Bottom of the lowest band, from local energies, in a simple cubic lattice with space group P23

A particle in the infinite continuum has H = −∇² + V, where

V = 0.4 C₁ − 1.5 C₂ − 0.3 C₃
C₁ = cos x + cos y + cos z
C₂ = sin x sin y sin z
C₃ = cos(2x + y) + cos(2x − y) + cyclic

Lengths are in units of a/2π and energies of (2πħ/a)²/2m, for a cube of side a. Reciprocal vectors G = (h, j, l) have integer entries, and |G|² = h² + j² + l². Bound the least energy E₀, which is measured from V's mean. “+ cyclic” adds the two images, under x → y → z → x, of all the terms before it in its sum.

Bounds are rounded outwards (lower ones down, upper ones up). Percentages come from the printed numbers.

Term by term V ≥ −(0.4×3 + 1.5×1 + 0.3×6) = −4.5, and subdividing the cell proves V ≥ v = −2.14. To improve on E₀ ≥ −2.14, write H = (∇ + ∇S)†·(∇ + ∇S) + ε, with S real and periodic. Here ε = V + ∇²S − |∇S|² is the local energy of exp(−S). The first term is nonnegative and annihilates exp(−S), so min ε ≤ E₀ ≤ max ε (Barta).

Build S from C₁, C₂ and C₃. Each symmetrized wave C below has −∇²C = tC, so its coefficient in ∇Cᵢ·∇Cⱼ is that in CᵢCⱼ times (tᵢ + tⱼ − t)/2.

wave | t | size at most
C₁ | 1 | 3
C₂ | 3 | 1
C₃ | 5 | 6
C₄ = cos(x + y) + cos(x − y) + cyclic | 2 | 6
C₅ = cos 2x + cos 2y + cos 2z | 4 | 3
C₆ = cos 2x cos y cos z + cyclic | 6 | 3
C₇ = sin 2x sin y sin z + cyclic | 6 | 3
C₈ = cos(2x + 2y) + cos(2x − 2y) + cyclic | 8 | 6
C₉ = cos(3x + y) + cos(3x − y) + cyclic | 10 | 6
C₁₀ = cos 2x cos 2y cos 2z | 12 | 1
C₁₁ = sin 3x sin 2y sin z + cyclic | 14 | 3
C₁₂ = cos 3x cos y cos 2z + cyclic | 14 | 3
C₁₃ = cos 4x + cos 4y + cos 4z | 16 | 3
C₁₄ = cos(4x + 2y) + cos(4x − 2y) + cyclic | 20 | 6

C₁² = 3/2 + C₄ + (1/2) C₅, so |∇C₁|² = 3/2 − (1/2) C₅
C₁C₂ = (1/2) C₇, so ∇C₁·∇C₂ = −(1/2) C₇
C₁C₃ = (1/2) C₄ + C₅ + 2 C₆ + (1/2) C₈ + (1/2) C₉, so ∇C₁·∇C₃ = C₄ + C₅ − (1/2) C₈ − C₉
C₂² = 1/8 − (1/8) C₅ + (1/16) C₈ − (1/8) C₁₀, so |∇C₂|² = 3/8 − (1/8) C₅ − (1/16) C₈ + (3/8) C₁₀
C₂C₃ = −(1/2) C₇ + (1/2) C₁₁, so ∇C₂·∇C₃ = −(1/2) C₇ − (3/2) C₁₁
C₃² = 3 + C₅ + 4 C₆ + 4 C₁₂ + C₁₃ + (1/2) C₁₄, so |∇C₃|² = 15 + 3 C₅ + 8 C₆ − 8 C₁₂ − 3 C₁₃ − (5/2) C₁₄

For S = s₁C₁ + s₂C₂ + s₃C₃, ε has mean −1.5 s₁² − 0.375 s₂² − 15 s₃², and its terms include C₁ times 0.4 − s₁, C₂ times −1.5 − 3 s₂ and C₃ times −0.3 − 5 s₃.

The coefficients 0.4, −0.5 and −0.06 would make ∇²S cancel V. Tuned for a term-by-term estimate, S = 0.06 C₁ − 0.5 C₂ − 0.06 C₃ gives
ε = −0.15315 + 0.34 C₁ + 0.0072 C₄ + 0.02945 C₅ − 0.0288 C₆ + 0.012025 C₈ − 0.0072 C₉ − 0.09375 C₁₀ + 0.09 C₁₁ + 0.0288 C₁₂ + 0.0108 C₁₃ + 0.009 C₁₄.
The waves add up to at most 1.8899 in size, so E₀ ≥ −2.044.

Tuned for the true minimum, S = 0.22 C₁ − 0.44 C₂ − 0.055 C₃ gives
ε = −0.190575 + 0.18 C₁ − 0.18 C₂ − 0.025 C₃ + 0.0242 C₄ + 0.063525 C₅ − 0.0242 C₆ − 0.0726 C₇ − 0.0242 C₉ − 0.0726 C₁₀ + 0.0726 C₁₁ + 0.0242 C₁₂ + 0.009075 C₁₃ + 0.0075625 C₁₄.
At (π, π/2, π/2), ε ≈ −0.545, and subdivision proves −0.565 ≤ ε ≤ 0.43 everywhere.

Since min ε is concave in S, it can be maximized numerically, and then proved by subdivision. The listed waves join S in order of their terms' sizes in the last ε above. The shortfall is measured from the upper end of −0.3404 ≤ E₀ ≤ −0.3403, which Ritz's method and a Schur complement give in 548 fully symmetric functions (the ground state is positive, so it has that symmetry).

waves in S | rounded coefficients of C₁, C₂, C₃ | E₀ ≥ | relative shortfall | time
C₁, C₂ and C₃ | 0.22, −0.44, −0.054 | −0.565 | 66% | 0.2 s
+ C₇, C₁₁ | 0.21, −0.42, −0.058 | −0.551 | 62% | 0.7 s
+ C₄, C₅, C₉ | 0.32, −0.48, −0.056 | −0.451 | 33% | 3.4 s
+ C₆, C₈, C₁₀, C₁₂, C₁₃, C₁₄ | 0.30, −0.48, −0.057 | −0.393 | 15% | 0.6 s
+ 14 more from the previous row's ε | 0.34, −0.49, −0.056 | −0.359 | 5.5% | 1.0 s

Second-order perturbation theory gives −0.4²×(3/2)/1 − 1.5²×(1/8)/3 − 0.3²×3/5 ≈ −0.3878, which is provably too low, by about 14% of |E₀|.

Scale V by λ, and compare the first row's bound and relative shortfall with those of the Schur complement on the 8 functions of least t, which lowers λV among the rest to a floor proved afresh for each λ. Barta's bounds use the unrounded coefficients.

λ | E₀ at most | floor of λV | rounded coefficients in S | Barta | Schur
0.25 | −0.0239758 | −0.533 | 0.084, −0.12, −0.015 | −0.0526 (119%) | −0.0239835 (0.032%)
1 | −0.3403 | −2.14 | 0.22, −0.44, −0.054 | −0.565 (66%) | −0.3468 (1.9%)
4 | −3.35 | −8.53 | 0.43, −1.2, −0.15 | −4.28 (28%) | −5.03 (50%)
16 | −22.5 | −34.1 | 0.89, −2.8, −0.33 | −24.2 (7.6%) | −35.0 (56%)

Barta's bound is the higher only at λ = 4 and 16.